Quantum Max Cut on a graph with 6 vertices and 11 edges, with weights

On 6 qubits, hᵢⱼ = (1 − SWAPᵢⱼ)/2 projects on a singlet. Bound the top eigenvalue λ of Σ w hᵢⱼ over the 11 edges:
w = 3 on 1–5, 2–3, 2–4
w = 2 on 1–2, 2–5, 3–5, 3–6, 4–5, 4–6, 5–6
w = 1 on 3–4

Bounds are rounded outwards (lower ones down, upper ones up). Percentages come from the printed bounds, and the share of λ that the matching achieves is rounded down.

Any state's score bounds λ from below. A maximum cut, {1,3,4} | {2,5,6}, misses 2–5, 3–4, 5–6, and scores 19/2 as a product state. Singlets on the matching 1–5, 2–4, 3–6 leave 1/4 on the other edges, and score 8 + 16/4 = 12.

From above, a star of d edges has Σh ≤ (d+1)/2, so the positive parts of 2⟨h⟩ − 1 form a fractional matching. Its dual, yᵢ + yⱼ ≥ w with y = 2 on {3,4,5} and 1 on {1,2} (0 elsewhere), gives λ ≤ (24 + 8)/2 = 16.

Squares of Hermitian operators are nonnegative, and expand by h² = h and {hᵢⱼ, hᵢₖ} = (hᵢⱼ + hᵢₖ − hⱼₖ)/2. Images are under (3 4).
  (8 − h₁₂ − 5(h₂₃ + h₂₄))² = 64 − 10h₁₂ − 40(h₂₃ + h₂₄) − 2.5(h₁₃ + h₁₄) − 12.5h₃₄, weight 9
  (5 − 3(h₂₃ + h₃₄ + h₃₆) − 2h₃₅)² = 25 − 9(h₂₃ + h₃₄ + h₃₆) − 7h₃₅ − 4.5(h₂₄ + h₂₆ + h₄₆) − 3(h₂₅ + h₄₅ + h₅₆), weight 20, 2 images
  (3 − 2h₁₅ − (h₃₅ + h₄₅ + h₅₆))² = 9 − 5h₁₅ − 3(h₃₅ + h₄₅ + h₅₆) − (h₁₃ + h₁₄ + h₁₆) − 0.5(h₃₄ + h₃₆ + h₄₆), weight 60
  (7 − 4(h₃₆ + h₄₆ + h₅₆))² = 49 − 24(h₃₆ + h₄₆ + h₅₆) − 8(h₃₄ + h₃₅ + h₄₅), weight 5
  (3 − 2(h₁₂ + h₁₅ + h₂₅))² = 9 − 6(h₁₂ + h₁₅ + h₂₅), weight 55
The weighted sum is ≥ 0, with constant 9×64 + 2×20×25 + 60×9 + 5×49 + 55×9 = 2856. Dropping non-edges, each coefficient of −h should reach 210w:
  1–2: 9×10 + 55×6 = 420
  1–5: 60×5 + 55×6 = 630
  2–3, 2–4: 9×40 + 20×9 + 20×4.5 = 630
  2–5: 2×20×3 + 55×6 = 450
  3–4: 9×12.5 + 2×20×9 + 60×0.5 + 5×8 = 542.5
  3–5, 4–5: 20×7 + 20×3 + 60×3 + 5×8 = 420
  3–6, 4–6: 20×9 + 20×4.5 + 60×0.5 + 5×24 = 420
  5–6: 2×20×3 + 60×3 + 5×24 = 420
So λ ≤ 2856/210 = 13.6.

Diagonalization certifies 13.19675 ≤ λ ≤ 13.19676. Measured from the lower end, the stars are 21% off and these squares 3.1%. At level k of a hierarchy, a semidefinite program finds the best sum of squares of degree-k polynomials in Paulis or swaps:
  Pauli level 1 (11 moments): λ ≤ 16.5457, 25% off
  swap level 1 (38 moments): λ ≤ 13.19676, <0.001% off
  Pauli level 2 (38 moments): λ ≤ 13.19676, <0.001% off
  swap level 2 (47 moments, 0.1 s): λ ≤ 13.19676, <0.001% off

Total spin 3 scores 0. For each lower total spin S, the top eigenvalue, and its bound from swap level 1 with ⟨hS²⟩ = S(S+1)⟨h⟩ imposed:
  S = 2, irrep [5,1], dimension 6 − 1 = 5: x/2 ≈ 6.873, where x⁴ − 39x³ + 540x² − 3098x + 6144 = 0; bound 6.874
  S = 1, irrep [4,2], dimension 15 − 6 = 9: 11.534; bound 11.540
  S = 0, irrep [3,3], dimension 20 − 15 = 5: x/2 ≈ 13.197, where x³ − 60x² + 1161x − 7232 = 0; bound 13.197
Only S = 0 has a bound reaching λ.

By the printed squares alone, the matching achieves 12/13.6 ≥ 88.2% of λ.